A lower bound worked in full for ClSiF, (4e, 4o)

The model geometry is Cs, with these bond lengths in Å: Si–F 1.63; Si–Cl 2.09. Angle: Cl–Si–F 100°. H is the Coulomb Hamiltonian of 4 electrons in the 4 natural orbitals of a ¹A′ CASSCF/cc-pVTZ solution, with 18 inner orbitals (14 a′, 4 a″) kept full.

Orbitals (Cs labels; main atomic weights; outer means beyond the valence shells):
1 (a′): σ(Si–Cl); Cl 3p 74%, Cl 3s 11%
2 (a′): on Si; Si 3s 68%, Si 3p 27%
3 (a″): Si 3pπ
4 (a′): partly outer

With E_pq = Σ_σ a†_pσ a_qσ, and leaving out the constant energy of the nuclei and inner orbitals, H = Σ h_pq E_pq + ½ Σ (pq|rs)(E_pq E_rs − δ_qr E_ps). The integrals below, rounded to whole millihartrees (mEh), define this finite model, whose lower bounds say nothing about the continuum. Those not related to them by permutation symmetry are zero.
h₁₁ = −1552, h₂₂ = −1314, h₃₃ = −1076, h₄₄ = −876, h₁₂ = 64, h₁₄ = 22, h₂₄ = −47
(11|11) = 508, (22|22) = 440, (33|33) = 446, (44|44) = 493, (11|22) = 231, (11|33) = 231, (11|44) = 488, (22|33) = 426, (22|44) = 253, (33|44) = 252
(12|12) = 11, (13|13) = 5, (14|14) = 118, (23|23) = 108, (24|24) = 17, (34|34) = 5
(11|12) = 27, (11|14) = 69, (11|24) = 49, (12|14) = 25, (12|22) = −28, (12|24) = 4, (12|33) = −29, (12|44) = 20, (13|23) = −15, (13|34) = −2, (14|22) = −44, (14|24) = 12, (14|33) = −47, (14|44) = 60, (22|24) = −27, (23|34) = −9, (24|33) = −21, (24|44) = 46

Enclose its lowest singlet energy E by a trial state and a certificate short enough to check.

Energy bounds are rounded outwards (lower ones down, upper ones up), and floors on eigenvalues and the certificate's constant are rounded down. Gaps come from the printed energies.

The determinant Φ with occupations |2200⟩ has E₀ = 2h₁₁ + 2h₂₂ + (11|11) + (22|22) + 4(11|22) − 2(12|12) = −3882. These orthogonal functions have its spin:
E₃₂²Φ/2, with coupling to Φ (23|23) = 108, lies −2h₂₂ + 2h₃₃ − (22|22) + (33|33) − 4(11|22) + 4(11|33) + 2(12|12) − 2(13|13) = 494 above it
E₄₁²Φ/2, with coupling to Φ (14|14) = 118, lies −2h₁₁ + 2h₄₄ − (11|11) + (44|44) − 4(11|22) + 4(22|44) + 2(12|12) − 2(24|24) = 1413 above it
E₃₁²E₄₂²Φ/4, with coupling to Φ 0
On Φ and these, H − E₀ has the lower triangle [0; 108, 494; 118, 0, 1413; 0, 118, 108, 1915]. The coefficients 1, −0.21, −0.08, 0.02 give E ≤ −3882 − 33.9822/1.0509 ≤ −3914.33. Full CI, which is numerically exact, gives E ≤ −3915.084, so the correlation energy E₀ − E is 33.084 mEh.

On 4 electrons, H is a sum over pairs of K = (h + h′)/3 + v, where h and h′ act on the pair's two electrons and v is their repulsion. A singlet has on average 3 singlet and 3 triplet pairs. Each costs at least K's lowest eigenvalue for its spin (the D condition). The normalized pair 11 has 2×(−1552)/3 + 508 = −526.7, and 12 has (−1552 − 1314)/3 + 231 ± 11. Here are K's blocks, as rounded lower triangles, each with a floor on its eigenvalues that was proved by exact elimination.
Singlet 11, 12, 14, 22, 24, 33, 44: [−526.7; 68.4, −713.3; 108.0, 58.3, −203.3; 11.0, −9.4, 5.7, −436.0; 35.4, −32.7, 53.3, −60.3, −460.0; 5.0, −21.2, −2.8, 108.0, −12.7, −271.3; 118.0, 17.0, 95.2, 17.0, 42.9, 5.0, −91.0] ≥ −746.3
Singlet 13, 23, 34: [−640.0; −22.7, −262.7; −41.7, −45.7, −393.7] ≥ −649.3
Triplet 12, 14, 24: [−735.3; 8.3, −439.3; 40.7, 29.3, −494.0] ≥ −742.1
Triplet 13, 23, 34: [−650.0; 7.3, −478.7; 37.7, 27.7, −403.7] ≥ −655.7
So E ≥ −3×746.3 − 3×742.1 = −4465.2, a gap of 1663% of the correlation energy.

Holes give the Q condition. The full shell has the Fock elements F₁₁ = −1552 + 508 + 2×231 − 11 + 2×231 − 5 + 2×488 − 118 = 722, F₂₂ = −1314 + 440 + 2×231 − 11 + 2×426 − 108 + 2×253 − 17 = 810, F₃₃ = −1076 + 446 + 2×231 − 5 + 2×426 − 108 + 2×252 − 5 = 1070, F₄₄ = −876 + 493 + 2×488 − 118 + 2×253 − 17 + 2×252 − 5 = 1463, F₁₂ = 48, F₁₄ = −33 and F₂₄ = 12, and the energy tr(h + F) = −753. Its 4 holes have −F for h and the same repulsion, and form 3 singlet and 3 triplet pairs.
Singlet 11, 12, 14, 22, 24, 33, 44: [26.7; 15.6, −268.7; 113.1, 70.0, −122.3; 11.0, −62.2, 5.7, −100.0; 35.4, −29.0, 16.0, −43.8, −487.7; 5.0, −21.2, −2.8, 108.0, −12.7, −267.3; 118.0, 17.0, 100.4, 17.0, 59.4, 5.0, −482.3] ≥ −563.7
Singlet 13, 23, 34: [−361.3; −60.0, −92.7; −38.0, −34.0, −587.3] ≥ −597.4
Triplet 12, 14, 24: [−290.7; 20.0, −358.3; 37.0, −8.0, −521.7] ≥ −528.2
Triplet 13, 23, 34: [−371.3; −30.0, −308.7; 34.0, 16.0, −597.3] ≥ −603.8
So E ≥ −753 − 3×597.4 − 3×603.8 = −4356.6, a gap of 1335%.

Subtracting squares first does better. Let γ_pq = ⟨E_pq⟩ and Γ_pq,rs = Σ_στ ⟨a†_pσ a†_qτ a_sτ a_rσ⟩ = Γ_qp,sr = Γ_rs,pq in a real state, so that ⟨H⟩ = Σ h_pq γ_pq + ½ Σ (pr|qs) Γ_pq,rs. ‖B‖² is ⟨B†B⟩ summed over any spin components, P†_pq = a†_p↑a†_q↓ + a†_q↑a†_p↓ (one term if p = q), T†_pq creates a normalized triplet pair, and σ_pq = a†_p σ a_q with Pauli's matrices.
s₁ = ‖P†₂₂ − 0.23P†₁₂ + 0.22P†₃₃‖² = 1.1542 − 0.0529γ₁₁ − 1.0529γ₂₂ − 0.0484γ₃₃ + 0.46γ₁₂ + 0.0529Γ₁₂,₁₂ + 0.0529Γ₁₂,₂₁ + 0.5Γ₂₂,₂₂ + 0.0242Γ₃₃,₃₃ − 0.46Γ₁₂,₂₂ − 0.1012Γ₁₂,₃₃ + 0.22Γ₂₂,₃₃
s₂ = ‖P†₁₁ + 0.31P†₁₄ + 0.1P†₄₄‖² = 1.2022 − 1.0961γ₁₁ − 0.1061γ₄₄ − 0.682γ₁₄ + 0.5Γ₁₁,₁₁ + 0.0961Γ₁₄,₁₄ + 0.0961Γ₁₄,₄₁ + 0.005Γ₄₄,₄₄ + 0.62Γ₁₁,₁₄ + 0.1Γ₁₁,₄₄ + 0.062Γ₁₄,₄₄
s₃ = ‖T†₁₄ + 0.38T†₁₂‖² = 3.4332 − 1.7166γ₁₁ − 0.2166γ₂₂ − 1.5γ₄₄ − 1.14γ₂₄ + 0.0722Γ₁₂,₁₂ − 0.0722Γ₁₂,₂₁ + 0.5Γ₁₄,₁₄ − 0.5Γ₁₄,₄₁ + 0.38Γ₁₂,₁₄ − 0.38Γ₁₂,₄₁
s₄ = ‖T†₂₃ − 0.52T†₁₃‖² = 3.8112 − 0.4056γ₁₁ − 1.5γ₂₂ − 1.9056γ₃₃ + 1.56γ₁₂ + 0.1352Γ₁₃,₁₃ − 0.1352Γ₁₃,₃₁ + 0.5Γ₂₃,₂₃ − 0.5Γ₂₃,₃₂ − 0.52Γ₁₃,₂₃ + 0.52Γ₁₃,₃₂
s₅ = ‖P†₁₄ + 0.51P†₁₂‖² = 2.5202 − 1.2601γ₁₁ − 0.2601γ₂₂ − γ₄₄ − 1.02γ₂₄ + 0.2601Γ₁₂,₁₂ + 0.2601Γ₁₂,₂₁ + Γ₁₄,₁₄ + Γ₁₄,₄₁ + 1.02Γ₁₂,₁₄ + 1.02Γ₁₂,₄₁
s₆ = ‖P†₂₃ − 0.4P†₁₃‖² = 2.32 − 0.16γ₁₁ − γ₂₂ − 1.16γ₃₃ + 0.8γ₁₂ + 0.16Γ₁₃,₁₃ + 0.16Γ₁₃,₃₁ + Γ₂₃,₂₃ + Γ₂₃,₃₂ − 0.8Γ₁₃,₂₃ − 0.8Γ₁₃,₃₂
s₇ = ‖P†₂₂ + 0.41P†₁₁ + 0.21P†₃₃‖² = 1.2122 − 0.1681γ₁₁ − γ₂₂ − 0.0441γ₃₃ + 0.08405Γ₁₁,₁₁ + 0.5Γ₂₂,₂₂ + 0.02205Γ₃₃,₃₃ + 0.41Γ₁₁,₂₂ + 0.0861Γ₁₁,₃₃ + 0.21Γ₂₂,₃₃
s₈ = ‖E₁₄ + 0.2E₂₄ + 0.19E₂₁ + 0.1E₄₁‖² = 0.0461γ₁₁ + 1.04γ₄₄ + 0.076γ₁₄ + 0.0361Γ₁₂,₂₁ + 1.01Γ₁₄,₄₁ + 0.04Γ₂₄,₄₂ + 0.38Γ₁₁,₂₄ + 0.2Γ₁₁,₄₄ + 0.076Γ₁₂,₂₄ + 0.038Γ₁₂,₄₁ + 0.04Γ₁₂,₄₄ + 0.4Γ₁₄,₄₂
s₉ = ‖P†₁₃ + 0.4P†₂₃‖² = 2.32 − γ₁₁ − 0.16γ₂₂ − 1.16γ₃₃ − 0.8γ₁₂ + Γ₁₃,₁₃ + Γ₁₃,₃₁ + 0.16Γ₂₃,₂₃ + 0.16Γ₂₃,₃₂ + 0.8Γ₁₃,₂₃ + 0.8Γ₁₃,₃₂
s₁₀ = ‖σ₄₄‖² = 3γ₄₄ − 3Γ₄₄,₄₄

In ⟨H⟩ − 233s₁ − 339s₂ − 132.5s₃ − 72.6s₄ − 92s₅ − 97.5s₆ − 22s₇ − 85s₈ − 18s₉ − 65.6s₁₀, these coefficients change:
constant: −1.1542×233 − 1.2022×339 − 3.4332×132.5 − 3.8112×72.6 − 2.5202×92 − 2.32×97.5 − 1.2122×22 − 2.32×18 ≥ −1934.56
γ₁₁: −1552 + 0.0529×233 + 1.0961×339 + 1.7166×132.5 + 0.4056×72.6 + 1.2601×92 + 0.16×97.5 + 0.1681×22 − 0.0461×85 + 18 ≈ −761.89
γ₂₂: −1314 + 1.0529×233 + 0.2166×132.5 + 1.5×72.6 + 0.2601×92 + 97.5 + 22 + 0.16×18 ≈ −784.77
γ₃₃: −1076 + 0.0484×233 + 1.9056×72.6 + 1.16×97.5 + 0.0441×22 + 1.16×18 ≈ −791.43
γ₄₄: −876 + 0.1061×339 + 1.5×132.5 + 92 − 1.04×85 − 3×65.6 ≈ −834.48
γ₁₂: 128 − 0.46×233 − 1.56×72.6 − 0.8×97.5 + 0.8×18 ≈ −156.04
γ₁₄: 44 + 0.682×339 − 0.076×85 ≈ 268.74
γ₂₄: −94 + 1.14×132.5 + 1.02×92 = 150.89
Γ₁₁,₁₁: 254 − 0.5×339 − 0.08405×22 ≈ 82.65
Γ₁₂,₁₂: 231 − 0.0529×233 − 0.0722×132.5 − 0.2601×92 ≈ 185.18
Γ₁₂,₂₁: 11 − 0.0529×233 + 0.0722×132.5 − 0.2601×92 − 0.0361×85 ≈ −18.76
Γ₁₃,₁₃: 231 − 0.1352×72.6 − 0.16×97.5 − 18 ≈ 187.58
Γ₁₃,₃₁: 5 + 0.1352×72.6 − 0.16×97.5 − 18 ≈ −18.78
Γ₁₄,₁₄: 488 − 0.0961×339 − 0.5×132.5 − 92 ≈ 297.17
Γ₁₄,₄₁: 118 − 0.0961×339 + 0.5×132.5 − 92 − 1.01×85 ≈ −26.18
Γ₂₂,₂₂: 220 − 0.5×233 − 0.5×22 = 92.5
Γ₂₃,₂₃: 426 − 0.5×72.6 − 97.5 − 0.16×18 = 289.32
Γ₂₃,₃₂: 108 + 0.5×72.6 − 97.5 − 0.16×18 = 43.92
Γ₂₄,₄₂: 17 − 0.04×85 = 13.6
Γ₃₃,₃₃: 223 − 0.0242×233 − 0.02205×22 ≈ 216.88
Γ₄₄,₄₄: 246.5 − 0.005×339 + 3×65.6 ≈ 441.61
Γ₁₁,₁₄: 138 − 0.62×339 = −72.18
Γ₁₁,₂₂: 11 − 0.41×22 = 1.98
Γ₁₁,₂₄: 50 − 0.38×85 = 17.7
Γ₁₁,₃₃: 5 − 0.0861×22 ≈ 3.11
Γ₁₁,₄₄: 118 − 0.1×339 − 0.2×85 = 67.1
Γ₁₂,₁₄: 98 − 0.38×132.5 − 1.02×92 = −46.19
Γ₁₂,₂₂: −56 + 0.46×233 = 51.18
Γ₁₂,₂₄: 8 − 0.076×85 = 1.54
Γ₁₂,₃₃: −30 + 0.1012×233 ≈ −6.42
Γ₁₂,₄₁: 50 + 0.38×132.5 − 1.02×92 − 0.038×85 = 3.28
Γ₁₂,₄₄: 24 − 0.04×85 = 20.6
Γ₁₃,₂₃: −58 + 0.52×72.6 + 0.8×97.5 − 0.8×18 ≈ 43.35
Γ₁₃,₃₂: −30 − 0.52×72.6 + 0.8×97.5 − 0.8×18 ≈ −4.15
Γ₁₄,₄₂: 24 − 0.4×85 = −10
Γ₁₄,₄₄: 120 − 0.062×339 ≈ 98.98
Γ₂₂,₃₃: 108 − 0.22×233 − 0.21×22 = 52.12
Sharing each, unrounded, among its equal moments gives new integrals, and a new K.
Singlet 11, 12, 14, 22, 24, 33, 44: [−342.63; 1.41, −349.13; 12.30, 3.69, −261.13; 1.98, −0.59, 5.66, −338.18; 12.52, 1.56, −11.01, −2.62, −273.15; 3.11, −4.54, −2.83, 52.12, −12.73, −93.86; 67.10, 14.57, 133.33, 17.00, 100.62, 5.00, 326.89] ≥ −349.56
Singlet 13, 23, 34: [−348.97; −6.41, −192.16; −4.21, −4.85, −284.97] ≥ −349.54
Triplet 12, 14, 24: [−311.62; 0.41, −208.77; −0.02, −1.01, −300.35] ≥ −311.63
Triplet 13, 23, 34: [−311.40; −2.25, −280.00; 0.21, −13.15, −294.97] ≥ −311.62
So E ≥ −1934.56 − 3×349.56 − 3×311.63 = −3918.13, a gap of 9.2%, and with the short trial state −3918.13 ≤ E ≤ −3914.33.

What each square buys, with the weights optimized afresh each time:
square | E ≥ with those up to it | E ≥ with all but it
s₁ | −4263 | −4039.1
s₂ | −4128 | −4161
s₃ | −4087.4 | −4047.2
s₄ | −3981.9 | −3969.1
s₅ | −3965.5 | −3961.0
s₆ | −3942.2 | −3965.1
s₇ | −3927.6 | −3935.5
s₈ | −3925.2 | −3925.3
s₉ | −3923.5 | −3923.6
s₁₀ | −3917.7 | −3923.5

A semidefinite program over all squares of aa, a†a† and a†a (DQG) certifies −3915.203 (a gap of 0.36%, in 0.07 s). Adding T1 and T2′, the sums of two squares of cubic operators whose three-electron terms cancel, gives −3915.085 (exact but for rounding).